Building a superpotential for the smeared Cornell potential for strangeonium, one function at a time

In the continuum in three dimensions, H = −2∇² + V(r), in GeV and GeV⁻¹, for two quarks of mass 0.5, with V(r) = −0.6 erf(2r)/r + 0.18r. Bound the lowest level E with ℓ = 2 and with ℓ = 4 by factorizing H. Errors are relative to the kinetic energy.

Bounds are rounded outwards (lower ones down, upper ones up). Errors come from the printed numbers, unless stated otherwise; those marked "under" are worst cases, rounded up.

For ℓ = 2 and any φ(r), let A = d/dr − 3/r + φ. On reduced radial functions H = 2A†A + L, where L = V + 2(φ′ + 6φ/r − φ²), so E ≥ inf L (Barta), as A†A ≥ 0. If the solution of Au = 0 has a finite norm and energy, it gives the upper bound ⟨L⟩. Maximizing inf L is a convex problem. Of 32 candidate terms, each step adds the one that does best and can be rounded and proved in interval arithmetic, with near ties going to the shorter formula. A few of the others, picked by rank, are compared with it, using unrounded and uncertified optima. The tables give each step's bounds, L at a few radii, and the time to round and prove the lower bound. Errors are measured from the middle of the node count's interval.

1. Alone, √r leaves an error of 5.7%. Using √(2 + r) instead would make it 1.7 times as large, and using r/√(4 + r²) instead would make it 3.1 times as large. With φ = 0.22√r, L = 2.86/√r + 0.0832r − 0.6 erf(2r)/r ≥ 1.566, tightest at r ≈ 5.9. Here u = r³ exp(−11r^(3/2)/75).
2. Adding r/√(400 + r²) removes 96% of the error. That gain would be 95% as large with r/(400 + r²), under 1% with 1/(5 + r) and under 1% with 1/r. With φ = 0.124√r + 0.817r/√(400 + r²), L = 1.612/√r + 0.149248r − 0.6 erf(2r)/r + 11.438/√(400 + r²) − 0.405232r^(3/2)/√(400 + r²) − 1.334978r²/(400 + r²) − 1.634r²/(400 + r²)^(3/2) ≥ 1.599, tightest at r ≈ 5.0 and 9.7. Here u = r³ exp(−31r^(3/2)/375 − 0.817√(400 + r²)).
3. Adding r/(4 + r²) removes 79% of the error. That gain would be 92% as large with r/√(25 + r²), under 1% with 1/(5 + r) and under 1% with 1/r. With φ = 0.145√r + 0.6834r/√(400 + r²) − 0.093r/(4 + r²), φ′ = 0.0725/√r + 273.36/(400 + r²)^(3/2) + 0.093(2 + r)(r − 2)/(4 + r²)² and L ≥ 1.60004, tightest at r ≈ 4.1 and 7.5.
4. Adding r e^(−0.0025r²) removes 74% of the error. That gain would be 93% as large with r/(400 + r²). With φ = 0.154√r + 0.724r/√(400 + r²) − 0.1187r/(4 + r²) − 0.005421r e^(−0.0025r²), φ′ = 0.077/√r + 289.6/(400 + r²)^(3/2) + 0.1187(2 + r)(r − 2)/(4 + r²)² + 0.000027105(r² − 200)e^(−0.0025r²) and L ≥ 1.600248, tightest at r ≈ 5.3.
5. Adding r e^(−0.05r) removes 87% of the error. That gain would be 75% as large with r/(100 + r²). With φ = 0.113√r + 0.821r/√(400 + r²) − 0.0434r/(4 + r²) − 0.019185r e^(−0.0025r²) + 0.0307641r e^(−0.05r), φ′ = 0.0565/√r + 328.4/(400 + r²)^(3/2) + 0.0434(2 + r)(r − 2)/(4 + r²)² + 0.000095925(r² − 200)e^(−0.0025r²) + 0.001538205(20 − r)e^(−0.05r) and L ≥ 1.6003115, tightest at r ≈ 2.2, 5.1 and 8.1.

A validated node count gives 1.600320682 < E < 1.600320683, with a kinetic energy near 0.605.
step | lower | error | upper | error | L(2) | L(4.3) | L(6) | L(8) | L(10) | time
1 | 1.566 | 5.7% | 1.6023 | 0.33% | 1.889 | 1.597 | 1.567 | 1.602 | 1.676 | 20 ms
2 | 1.599 | 0.22% | 1.6003282 | 0.0012% | 1.6364 | 1.5996 | 1.5995 | 1.5996 | 1.5991 | 50 ms
3 | 1.60004 | 0.046% | 1.6003221 | 0.00023% | 1.60392 | 1.60006 | 1.60014 | 1.60007 | 1.60196 | 0.1 s
4 | 1.600248 | 0.012% | 1.600320774 | 0.000015% | 1.60180 | 1.600297 | 1.600267 | 1.600271 | 1.600433 | 90 ms
5 | 1.6003115 | 0.0015% | 1.6003206832 | under 2×10⁻⁷% | 1.6003260 | 1.6003207 | 1.6003160 | 1.6003119 | 1.6003421 | 0.2 s

Refitting without one term multiplies the final unrounded error by 750 (√r), 190 (r/√(400 + r²)), 27 (r/(4 + r²)), 11 (r e^(−0.0025r²)) and 7.7 (r e^(−0.05r)). At step 5 the dual optimum (uncertified), the lowest-energy distribution that these terms can't rule out, puts probabilities 0.034, 0.588, 0.375 and 0.003 at r ≈ 2.17, 4.96, 8.25 and 14.7. Its ⟨r⟩ ≈ 6.13 and ⟨V⟩ ≈ 0.995 compare with the true 6.13 and 0.995.

For ℓ = 4, L = V + 2(φ′ + 10φ/r − φ²).

1. Alone, √r leaves an error of 4.0%. Using √(2 + r) instead would make it 1.5 times as large, and using r e^(−0.1r) instead would make it 2.6 times as large. With φ = 0.22√r, L = 4.62/√r + 0.0832r − 0.6 erf(2r)/r ≥ 2.221, tightest at r ≈ 8.6. Here u = r⁵ exp(−11r^(3/2)/75).
2. Adding r/√(400 + r²) removes 97% of the error. That gain would be 99% as large with r/(25 + r²). With φ = 0.089√r + 0.9457r/√(400 + r²), L = 1.869/√r + 0.164158r − 0.6 erf(2r)/r + 20.8054/√(400 + r²) − 0.3366692r^(3/2)/√(400 + r²) − 1.78869698r²/(400 + r²) − 1.8914r²/(400 + r²)^(3/2) ≥ 2.25214, tightest at r ≈ 5.7 and 9.4. Here u = r⁵ exp(−89r^(3/2)/1500 − 0.9457√(400 + r²)).
3. Adding r/√(4 + r²) removes 69% of the error. That gain would be 64% as large with r e^(−0.0025r²). With φ = 0.3√r + 0.07r/√(400 + r²) − 0.2793r/√(4 + r²), φ′ = 0.15/√r + 28/(400 + r²)^(3/2) − 1.1172/(4 + r²)^(3/2) and L ≥ 2.2528, tightest at r ≈ 9.8.

A validated node count gives 2.253098875 < E < 2.253098877, with a kinetic energy near 0.801.
step | lower | error | upper | error | L(4) | L(6.4) | L(8.4) | L(10) | L(11) | time
1 | 2.221 | 4.0% | 2.2553 | 0.27% | 2.493 | 2.265 | 2.222 | 2.233 | 2.254 | 10 ms
2 | 2.25214 | 0.12% | 2.253113 | 0.0018% | 2.25679 | 2.25233 | 2.25234 | 2.25228 | 2.25344 | 60 ms
3 | 2.2528 | 0.037% | 2.25309948 | 0.000075% | 2.25632 | 2.25300 | 2.25296 | 2.25281 | 2.25298 | 90 ms

At step 3 the dual optimum (uncertified), the lowest-energy distribution that these terms can't rule out, puts probabilities 0.27 and 0.73 at r ≈ 5.5 and 9.6. Its ⟨r⟩ ≈ 8.49 and ⟨V⟩ ≈ 1.45 compare with the true 8.48 and 1.45.

These factorizations alone put the excitation energy between 0.65247 and 0.65279.